A one-dimensional cluster ABC with contact forces

The real line holds one particle A of mass 2, one particle B of mass 4 and one particle C of mass 1. H = Σpᵢ²/2mᵢ + Σgᵢⱼδ(xᵢ − xⱼ) over three pairs (ħ = 1), where g(AB) = 1, g(AC) = −3 and g(BC) = −2. Is ABC stable, and where is the bottom E of its spectrum?

Decimal bounds, including those on the margin of stability, are rounded outwards (lower ones down, upper ones up). Percentages come from the printed bounds.

A pair of reduced mass μ has the cusp exp(−κ|x|), with κ = −μg: κ(AB) = −1 × 4/3 = −4/3, κ(AC) = 3 × 2/3 = 2 and κ(BC) = 2 × 4/5 = 8/5. So AC is bound at −½ × 2 × 3 = −3 and BC is bound at −½ × 8/5 × 2 = −8/5.

Hall–Post: the internal kinetic energy is the sum of the pairs' relative ones with weights (mᵢ + mⱼ)/7, and each weight divides that pair's energy. Dropping the AB repulsion leaves E ≥ −3/(3/7) − (8/5)/(5/7) = −231/25 = −9.2400.

Barta: E is at least the least Hψ/ψ of any positive ψ. The product ψ of the three cusps cancels every δ, and decays in each gap at the rate a = Σκ of the pairs spanning it. With vᵢ = −∂ᵢ ln ψ/mᵢ, the three orderings up to reflection have
ordering | a | v | Hψ/ψ = −Σ½mv² | probability
ABC | 2/3, 18/5 | −1/3, −11/15, 18/5 | −1/9 − 242/225 − 162/25 = −23/3 | 1/17
ACB | 2/3, 4/15 | −1/3, 2/5, 1/15 | −1/9 − 2/25 − 2/225 = −1/5 | 27/34
BAC | 4/15, 18/5 | −1/15, −5/3, 18/5 | −2/225 − 25/9 − 162/25 = −139/15 | 5/34
The least value, in BAC, proves E ≥ −139/15 ≥ −9.2667. The probabilities go as 1/Πa, and averaging gives E ≤ −503/255 ≤ −1.9725.

The v need not be a gradient. Squaring ∂ᵢ + mᵢvᵢ proves E ≥ −max Σ½mv² whenever the separation speeds of two neighbours, before and after their exchange, add up to at least −2g: −2 for AB, 6 for AC and 4 for BC. The optimum rounds to this, with v reversed and negated in mirror images.
ordering | v | Σ½mv²
ABC | 0, −0.7, 2.79 | 4.87205
ACB | −1.85, 0.33, 0.84 | 4.88815
BAC | 0, −1.27, 2.55 | 4.86415
In BAC, for instance, BA has −1.27 − 0.7 = −1.97 with ABC and AC has 3.82 + 2.18 = 6 with BCA. Hence E ≥ −4.88815.

For an upper bound, let the rate in a gap depend freely on the two groups that it separates: a = 2.1 for A–BC, 1.5 for B–AC and 3.1 for C–AB.
ordering | probability | v | Σ½mv² | contacts Σga
ABC | 0.2239 | −1.05, −0.25, 3.1 | 6.033 | 2.1 − 6.2 = −4.1
ACB | 0.4627 | −1.05, 0.6, 0.375 | 1.564 | −6.3 − 3 = −9.3
BAC | 0.3134 | −0.375, −0.8, 3.1 | 5.726 | 1.5 − 9.3 = −7.8
The unrounded entries give E ≤ −3.7967, and sums of 3, 8 and 24 such functions give −3.9468, −4.0294 and −4.0425 (0.54 s).

Against E ≤ −4.0425, relative gaps are 129% for Hall–Post, 129% for Barta and 21% for the unrounded v, whose bound is −4.8734 (8 ms). Dropping the AB repulsion lowers that to −5.405. Uncertified, the optimum's multipliers (and the trial state) give probability 0.274 (0.415) to ACB, 0.396 (0.330) to BAC and 0.330 (0.255) to ABC, while ⟨δ⟩ is under 0.01 (0.76) for AB, 2.02 (1.94) for AC and 1.84 (1.51) for BC.

Thresholds are −3 for B + AC, −8/5 for A + BC and 0 for C + AB. So ABC is stable, by at least 1.0425 and at most 1.8734, against B + AC.